A moment hierarchy for spins 3/2 on a 12-site fragment of the face-centred cubic lattice

All 12 sites have spin s = 3/2. H = Σ J Sᵢ·Sⱼ over 23 bonds:
J = 1 on 1–3, 1–6, 2–5, 2–7, 3–6, 3–8, 3–10, 4–6, 4–7, 4–10, 4–11, 4–12, 5–7, 5–9, 5–11, 6–10, 6–12, 7–11, 7–12, 8–10, 9–11, 10–12, 11–12
It has 1.7×10⁷ states and 16 site symmetries. Enclose its ground-state energy E₀.

Bounds are rounded outwards (lower ones down, upper ones up). Gaps and percentages come from the printed bounds.

Luttinger–Tisza. As a matrix, J + diag(μ) ⪰ 0 for μ = 1 on {1,2,8,9}, 2 on {3,5,6,7,10,11} and 3 on {4,12}. Then H + ½Σ μSᵢ² is a sum of squares, and E₀ ≥ −½Σ μ s(s+1) = −½(4×1×3.75 + 6×2×3.75 + 2×3×3.75) ≥ −41.250. With s² instead, unentangled states have ⟨H⟩ ≥ −24.750.

Or split H into solvable pieces and their symmetry images, and add up the minima. S(A) sums the spins on the sites A:
  0.5 S(4,6,10,12)² ≥ 0; likewise S(4,7,11,12)²
  0.5 S(1,3,6)² ≥ 0.5×(1/2)×(3/2) = 0.375; likewise S(2,5,7)², S(3,8,10)² and S(5,9,11)²
  −S₄·S₁₂ ≥ −(3/2)×(3/2) = −2.25
Pairs in several pieces get their full J: 2×1 − 1 = 1 on 4–12 (and pairs equivalent by symmetry). Subtract the squares' s(s+1) terms, 10×3.75 = 37.5. So E₀ ≥ 4×0.375 − 2.25 − 37.5 = −38.25. Luttinger–Tisza's optimum would make −S₄·S₁₂ ≈ −3.8, below its minimum.

From above, couple spins of sizes a and b to c (a ⊗ b → c), step by step. In a coupled state Sᵢ acts as gᵢS(A) (projection theorem), with g = 1 at first. Joining A to B adds the energy K times the product S(A)·S(B), where K = Σ J gᵢgⱼ over the bonds between them:
  Align S(1,5,8) to 9/2: g = 1/3.
  Align S(2,3,9) to 9/2: g = 1/3.
  Align S(4,12) to 3: g = 1/2, inner bonds 1×2.25 = 2.25.
  Align S(6,7,10,11) to 6: g = 1/4, inner bonds 2×1×2.25 = 4.5.
  S(1,5,8) with S(2,3,9), 9/2 ⊗ 9/2 → 3: product (12 − 24.75 − 24.75)/2 = −18.75, K = 4×1×(1/3)×(1/3) = 4/9, energy −25/3; g scales by 1/2 and 1/2.
  S(1,2,3,5,8,9) with S(4,12), 3 ⊗ 3 → 6: product (42 − 12 − 12)/2 = 9, K = 0, energy 0; g scales by 1/2 and 1/2.
  S(1…5,8,9,12) with S(6,7,10,11), 6 ⊗ 6 → 0: product (0 − 42 − 42)/2 = −42, K = 8×1×(1/12)×(1/4) + 8×1×(1/4)×(1/4) = 2/3, energy −28.
So E₀ ≤ 2.25 + 4.5 − 25/3 − 28 = −355/12, with S = 0.

Matrix-product states of spin 2 keeping 10, 30, 100 and 276 multiplets (5 s) certify E₀ ≤ −31.955, −32.115, −32.119 and −32.119. From below, minimize ⟨H⟩ over moments that obey ⟨O†O⟩ ≥ 0 for O in a growing span of operators, and two commutator conditions that any ground state meets. Quadratics are Sᵢ·Sⱼ, Sᵢ×Sⱼ and the symmetric traceless tensors SᵢᵃSⱼᵇ (also with i = j). Gaps are relative to the best trial energy, −32.119:
  the identity and the 12 spins, which is Luttinger–Tisza with the best μ (16 moments, <0.1 s): E₀ ≥ −41.250, gap 28%
  + quadratics on the 23 bonds (143 moments, 0.1 s): E₀ ≥ −33.731, gap 5.0%
  + quadratics on 45 pairs within distance 2 (273 moments, 0.2 s): E₀ ≥ −33.337, gap 3.8%
  + quadratics on all 66 pairs (330 moments, 0.3 s): E₀ ≥ −33.218, gap 3.4%
  + ⟨[H, Sᵢ·Sⱼ×Sₖ]⟩ = 0 (330 moments, 0.2 s): E₀ ≥ −33.156, gap 3.2%
  + ⟨[O†, [H, O]]⟩ ≥ 0 (330 moments, 1 s): E₀ ≥ −33.014, gap 2.8%
  + Sᵢ(Sⱼ·Sₖ) and Sᵢ·Sⱼ×Sₖ on connected sites (1422 moments, 3 s): E₀ ≥ −32.389, gap 0.84%
So −2.6991 ≤ E₀/12 ≤ −2.6765. Entanglement gains at least −24.75 + 32.119 = 7.369, and the enclosure's width, 0.27, is 3.7% of that.

The quadratics gain 8.032 in reaching −33.218. That bound falls to −34.023 (10% of the gain lost) without Sᵢ·Sⱼ, falls to −38.859 (70% of the gain lost) without Sᵢ×Sⱼ and falls to −33.256 (under 1% of the gain lost) without the tensors.

Uncertified mean ⟨Sᵢ·Sⱼ⟩ in the last relaxation (trial state in brackets), for 43 of the 66 pairs:
  distance 1: −1.86 (−1.73) on 4 pairs like 1–3, −1.84 (−1.92) on 4 pairs like 1–6, −0.94 (−0.94) on 4 pairs like 3–6, −2.35 (−2.40) on 8 pairs like 4–6, 2.25 (2.25) on 4–12, 1.38 (1.60) on 2 pairs like 6–10
  distance 2: 0.85 (1.03) on 8 pairs like 1–4
  distance 3: −0.81 (−1.03) on 8 pairs like 1–7
  distance 4: 0.17 (0.71) on 4 pairs like 1–2
The pieces' gap of 19% arises as the trial state's unrounded correlations give 0.5 S(4,6,10,12)² ≈ 1.8 against 0 and 0.5 S(1,3,6)² ≈ 1.03 against 0.375. Any other piece is within 0.01 of its minimum.

With ⟨H⟩ at most the trial energy, quadratics and commutators certify that in any ground state ⟨Sᵢ·Sⱼ⟩ on 4–12 is in [0.66, 2.25], out of [−3.75, 2.25]. Likewise S(S+1) ≤ 17.7, so the total spin is at most 3.